The transverse-field Ising model on a 12-site fragment of the triangular lattice, at Γ = 3

With Pauli matrices on 12 sites, H = C − Γ Σ Xᵢ and C = Σ J ZᵢZⱼ over 17 bonds:
J = 2 on 1–5, 2–5, 5–8, 8–11, 8–12
J = 1 on 1–2, 1–4, 3–4, 3–7, 4–7, 6–9, 6–10, 9–10, 9–12, 11–12
J = −1 on 4–5, 8–9
Bound the lowest energy E₀.

Bounds are rounded outwards (lower ones down, upper ones up), and the values g(b) are rounded down before they are summed. Errors come from the printed bounds.

C is least, −14, in 18 configurations, such as {1,2,3,7,8,9} down, which frustrates 1–2, 3–7, 6–10, 11–12. So −14 − 12×3 = −50 ≤ E₀ ≤ −36, the energy with every X = 1. Give each site half of its bonds' energy, of size at most ½Σ|J|. Xᵢ anticommutes with that, so E₀ ≥ −4×√(3² + 1²) − 2×√(3² + 1.5²) − 4×√(3² + 2²) − 2×√(3² + 3.5²) ≥ −43.000.

No off-diagonal element is positive, so E₀ ≥ min Hψ/ψ over configurations, for any ψ > 0 (Barta). Take ψ = r^(C/2) with r = 0.861. If flipping site i raises C by 2bᵢ, then Hψ/ψ = Σ g(bᵢ) with g(b) = −b/2 − 3×0.861ᵇ, which is at least −4.553 at b = 7, −3.92 at 5, −3.649 at 4, −3.415 at 3, −3.224 at 2, −3.083 at 1, −3 at 0, −2.985 at −1, −3.047 at −2, −3.201 at −3, −3.459 at −4, −3.841 at −5, −5.053 at −7. The worst configuration at each value of C:
C | configurations | down spins of the worst | Hψ/ψ
−14 | 18 | {1,2,3,7,8,9} | 2g(7) + 2g(4) + 2g(2) + 2g(1) + 4g(0) ≥ −41.018
−12 | 36 | {1,3,7,8,9} | g(7) + 3g(4) + g(3) + g(2) + g(1) + 4g(0) + g(−1) ≥ −40.207
−10 | 156 | {1,2,8,9} | 2g(7) + g(4) + 2g(2) + 2g(1) + 3g(0) + 2g(−2) ≥ −40.463
−8 | 204 | {1,8,9} | g(7) + 2g(4) + g(3) + g(2) + g(1) + 3g(0) + g(−1) + 2g(−2) ≥ −39.652
−6 | 422 | {1,2,3,7,8} | g(7) + g(5) + g(4) + g(2) + 2g(1) + 3g(0) + 2g(−2) + g(−4) ≥ −40.065
−4 | 448 | {4,5,6} | g(7) + g(4) + 2g(2) + g(1) + 4g(0) + g(−1) + g(−3) + g(−4) ≥ −39.378
−2 | 520 | {1,2,8} | g(7) + g(5) + g(2) + 2g(1) + 2g(0) + 4g(−2) + g(−4) ≥ −39.51
0 | 632 | {1,2,3,7,9} | g(4) + g(3) + 2g(2) + g(1) + 4g(0) + g(−2) + g(−3) + g(−7) ≥ −39.896
2 | 390 | {1,3,7,9} | 2g(4) + g(2) + 4g(0) + 2g(−1) + g(−2) + g(−3) + g(−7) ≥ −39.793
4 | 516 | {1,2,5,8,9} | g(4) + g(3) + g(2) + g(1) + 2g(0) + 4g(−2) + g(−3) + g(−7) ≥ −39.813
6 | 284 | {1,3,6,7,9,10} | 2g(4) + 2g(0) + 2g(−1) + 4g(−2) + g(−3) + g(−7) ≥ −39.71
8 | 188 | {2,3,4,7,9} | g(3) + g(2) + 3g(0) + 4g(−2) + 2g(−3) + g(−7) ≥ −39.282
10 | 186 | {4,9} | 2g(2) + 4g(0) + 2g(−2) + 2g(−3) + 2g(−7) ≥ −41.05
12 | 24 | {2,3,4,6,7,9,10} | g(3) + g(0) + 7g(−2) + 2g(−3) + g(−7) ≥ −39.199
14 | 64 | {3,4,7,9} | g(2) + 2g(0) + 5g(−2) + 2g(−3) + 2g(−7) ≥ −40.967
18 | 8 | {3,4,6,7,9,10} | 8g(−2) + 2g(−3) + 2g(−7) ≥ −40.884
So Barta's bound is E₀ ≥ −41.05.

The eigenvector certifies −38.52003 ≤ E₀ ≤ −38.52002. It has mean X ≈ 0.93, and weight ≈ 0.047 on the 18 minima of C. Optimized Barta and Rayleigh bounds, with sizes counted after symmetry, and errors from that upper end relative to the 2.52002 that it gains below −36:
  log ψ ∝ C (1 parameter): −41.023 (99.3%) and −38.437 (3.3%)
  a weight per bond (8 parameters): −39.633 (44%) and −38.471 (1.9%)
  + ZᵢZⱼ at distance 2 (14 parameters, 0.1 s): −39.068 (22%) and −38.5146 (0.22%)
  + all ZᵢZⱼ (26 parameters, 0.1 s): −38.835 (12%) and −38.5180 (0.080%)
  + any function of each bᵢ (32 parameters, 0.2 s): −38.626 (4.2%) and −38.5196 (0.017%)
Minimizing ⟨H⟩ subject only to ⟨O†O⟩ ≥ 0 needs no enumeration. It gives −38.703 (7.3%; 83 moments) with O spanned by 1 and single Paulis, −38.703 (7.3%; 186 moments) with bond ZZ too and −38.5230 (0.12%; 1156 moments, 0.7 s) with all bond strings.

The two simple lower bounds at other fields, each retuned, with wC shared out among the sites and the rest bounded by C's minimum:
Γ | w | anticommutation ≥ | r | Barta ≥ | E₀ ≤
0.25 | 0.1 | −16.41 | 0.59 | −15.55 | −14.86
1 | 0.4 | −23.61 | 0.734 | −21.36 | −19.07
10 | 1 | −122.41 | 0.9519 | −121.75 | −120.78